Lattice gas on the Cairo pentagonal lattice, with a hard core, V₅, V₆, V₇, ε_A and ε_B

The infinite Cairo pentagonal lattice has sites (0,0), (4,4) of type A and (1,−3), (−3,−1), (3,1), (−1,3) of type B, repeated with periods (8,0) and (0,8), with metric R² = x² + y². Each site has an occupation n = 0 or 1, and H = Σ V nᵢnⱼ, counting each pair once, with couplings labelled by symmetry class. No two particles may form a pair of class 1, 2, 3 or 4. A particle also costs ε_A on type A and ε_B on type B.

class | R² | example | pairs per site
1 | 8 | (5,−1) to (3,1), B–B | 1/3
2 | 10 | (0,0) to (3,1), A–B | 4/3
3 | 20 | (3,1) to (−1,3), B–B | 4/3
4 | 26 | (0,0) to (1,5), A–B | 4/3
5 | 32 | (0,0) to (4,4), A–A | 2/3
6 | 40 | (−3,−1) to (3,1), B–B | 2/3
7 | 52 | (1,−3) to (−5,1), B–B | 4/3

Bound the least energy per site E₀ at each density θ from 0 to close packing, for (V₅, V₆, V₇, ε_A, ε_B) = (5, 4, −1, 2, 0), (20, 8, 15, 6, 0), (6, −2, 3, 0, 0) and (12, −8, 5, 0, 9).

With spatial averages θ = ⟨n⟩ and P = ⟨nᵢnⱼ⟩, the energy per site is E = (2/3)V₅P₅ + (2/3)V₆P₆ + (4/3)V₇P₇ + (1/3)ε_A θ_A + (2/3)ε_B θ_B. An inequality that holds in every state of a small cluster can be averaged over all the cluster's symmetry images. That makes it a linear constraint on these moments in any configuration, periodic or not. Below, a, b, c, … are the values on a cluster's sites, in order, and brackets give the classes of their pairs. Coexisting domains of two structures attain the chord between their points (θ, E). Kanamori's method proves a chord to be E₀ by writing E minus the chord as a sum of nonnegative terms. Overall θ = (θ_A + 2θ_B)/3.

For (5, 4, −1, 2, 0), E = (2/3)θ_A + (10/3)P₅ + (8/3)P₆ − (4/3)P₇. A search of periodic cells suggests these structures, with moments (θ_A, θ_B, P₅, P₆, P₇):
I: the empty lattice; (0, 0, 0, 0, 0); θ = 0, E = 0
II: particles only where y ≡ 1, 11 mod 16 (12-site cell); (0, 1/4, 0, 0, 1/8); θ = 1/6, E = −1/6
III: particles only where y ≡ 0, 7, 13 mod 20 (30-site cell); (1/5, 1/5, 0, 0, 1/10); θ = 1/5, E = 0
IV: particles only where y ≡ 1 mod 6 (18-site cell); (0, 1/3, 0, 1/6, 1/6); θ = 2/9, E = 2/9
V: particles on type A and vacancies on type B; (1, 0, 1, 0, 0); θ = 1/3, E = 4

On the triangle a (5,−1), b (−1,3), c (1,5) [types BBB; bc excluded; ab, ac in class 7], the integer N = b+c−a has ⟨N⟩ = θ_B and ⟨N²⟩ = 3θ_B − 4P₇, so N(N−1) ≥ 0 gives L₁ = θ_B − 2P₇ ≥ 0.
Chord I–II is exact, as E + θ = (2/3)L₁ + θ_A + (10/3)P₅ + (8/3)P₆ ≥ 0.
On the centred square a (1,−3), b (−3,−1), c (0,0), d (3,1), e (−1,3) [types BBABB; ab, ac, ad, bc, be, cd, ce, de excluded; ae, bd in 6], N = a+b+c+d+e has ⟨N⟩ = θ_A + 4θ_B and ⟨N²⟩ = θ_A + 4θ_B + 4P₆, so (N−1)(N−2) ≥ 0 gives L₂ = 1 − θ_A − 4θ_B + 2P₆ ≥ 0.
Chord II–III is exact, as E − (5θ − 1) = (2/3)L₁ + L₂ + (10/3)P₅ + (2/3)P₆ ≥ 0.
On a (0,0), b (3,1), c (−1,3), d (4,4), e (1,5) [types ABBAB; ab, ac, ae, bc, bd, be, cd, ce, de excluded; ad in 5], N = a+b+c+d+e has ⟨N⟩ = 2θ_A + 3θ_B and ⟨N²⟩ = 2θ_A + 3θ_B + 2P₅, so (N−1)(N−2) ≥ 0 gives L₃ = 1 − 2θ_A − 3θ_B + P₅ ≥ 0.
Chord III–IV is exact, as E − (10θ − 2) = (2/3)L₁ + (4/3)L₂ + (2/3)L₃ + (8/3)P₅ ≥ 0.
On (0,0), (4,4) [types AA; in class 5], L₄ = ⟨b(1−a)⟩ = θ_A − P₅ ≥ 0.
Chord IV–V is exact, as E − (34θ − 22/3) = (2/3)L₁ + (4/3)L₂ + 6L₃ + (8/3)L₄ ≥ 0.
Also 1/3 − θ = (2/9)L₃ + (1/9)L₄ + (1/9)(1 − P₅), so V is close-packed.

So at chemical potential μ the ground state has θ = 1/6 for −1 < μ < 5, θ = 1/5 for 5 < μ < 10 and θ = 2/9 for 10 < μ < 34. A linear program at fixed θ also bounds E₀, starting from the range that the one-site moments leave each term alone (Fréchet's inequalities). The table gives its bound at the θ of II, III, IV and V as larger clusters are admitted, and the worst gap there, relative to |E| = 4 of V.

θ | 1/6 | 1/5 | 2/9 | 1/3 | gap
each term alone (Fréchet) | −1/3 | −2/5 | −4/9 | −2/3 | 117%
plus L on ≤ 3 sites | −1/6 | −1/5 | −2/9 | −1/3 | 108%
plus L on ≤ 5 sites | −1/6 | 0 | 2/9 | 4 | 0

For (20, 8, 15, 6, 0), E = 2θ_A + (40/3)P₅ + (16/3)P₆ + 20P₇. The candidates are:
I: θ = 0, E = 0
VI: particles only where x ≡ 7 mod 8 (6-site cell); (0, 1/4, 0, 0, 0); θ = 1/6, E = 0
III: θ = 1/5, E = 12/5
IV: θ = 2/9, E = 38/9
V: θ = 1/3, E = 46/3

Chord I–VI is exact, as E = 2θ_A + (40/3)P₅ + (16/3)P₆ + 20P₇ ≥ 0.
On a (5,−1), b (0,0), c (3,1), d (−1,3), e (4,4), f (1,5) [types BABBAB; ab, ac, ae, bc, bd, bf, cd, ce, cf, de, df, ef excluded; be in 5; ad, af in 7], N = a+b+c+d+e+f has ⟨N⟩ = 2θ_A + 4θ_B and ⟨N²⟩ = 2θ_A + 4θ_B + 2P₅ + 4P₇, so (N−1)(N−2) ≥ 0 gives L₅ = 1 − 2θ_A − 4θ_B + P₅ + 2P₇ ≥ 0.
Chord VI–III is exact, as E − (72θ − 12) = 2L₂ + 10L₅ + (10/3)P₅ + (4/3)P₆ ≥ 0.
Chord III–IV is exact, as E − (82θ − 14) = (8/3)L₂ + (4/3)L₃ + 10L₅ + 2P₅ ≥ 0.
Chord IV–V is exact, as E − (100θ − 18) = (8/3)L₂ + (16/3)L₃ + 2L₄ + 10L₅ ≥ 0.
So θ = 1/6 for 0 < μ < 72, θ = 1/5 for 72 < μ < 82 and θ = 2/9 for 82 < μ < 100.

For (6, −2, 3, 0, 0), E = 4P₅ − (4/3)P₆ + 4P₇. The candidates are:
I: θ = 0, E = 0
VII: particles only where x + y ≡ 2, 14 mod 16 (12-site cell); (0, 1/4, 0, 1/4, 0); θ = 1/6, E = −1/3
IV: θ = 2/9, E = 4/9
V: θ = 1/3, E = 4

On (−3,−1), (3,1), (1,5) [types BBB; bc excluded; ab in 6; ac in 7], (b+c−a)(b+c−a−1) ≥ 0 gives L₆ = θ_B − P₆ − P₇ ≥ 0.
Chord I–VII is exact, as E + 2θ = (4/3)L₆ + (2/3)θ_A + 4P₅ + (16/3)P₇ ≥ 0.
Chord VII–IV is exact, as E − (14θ − 8/3) = (8/3)L₅ + (4/3)L₆ + (2/3)θ_A + (4/3)P₅ ≥ 0.
Chord IV–V is exact, as E − (32θ − 20/3) = 4L₃ + (8/3)L₄ + (8/3)L₅ + (4/3)L₆ ≥ 0.
So θ = 1/6 for −2 < μ < 14 and θ = 2/9 for 14 < μ < 32.

For (12, −8, 5, 0, 9), E = 6θ_B + 8P₅ − (16/3)P₆ + (20/3)P₇. The candidates are:
I: θ = 0, E = 0
VIII: particles only where x ≡ 4 mod 8 (6-site cell); (1/2, 0, 0, 0, 0); θ = 1/6, E = 0
IV: θ = 2/9, E = 20/9
V: θ = 1/3, E = 8

Chord I–VIII is exact, as E = (16/3)L₆ + (2/3)θ_B + 8P₅ + 12P₇ ≥ 0.
Chord VIII–IV is exact, as E − (40θ − 20/3) = (2/3)L₃ + 6L₅ + (16/3)L₆ + (4/3)P₅ ≥ 0.
Chord IV–V is exact, as E − (52θ − 28/3) = (10/3)L₃ + (4/3)L₄ + 6L₅ + (16/3)L₆ ≥ 0.
So θ = 1/6 for 0 < μ < 40 and θ = 2/9 for 40 < μ < 52.

The searches whose results were kept took 0.02 s, with candidate clusters and inequalities already listed.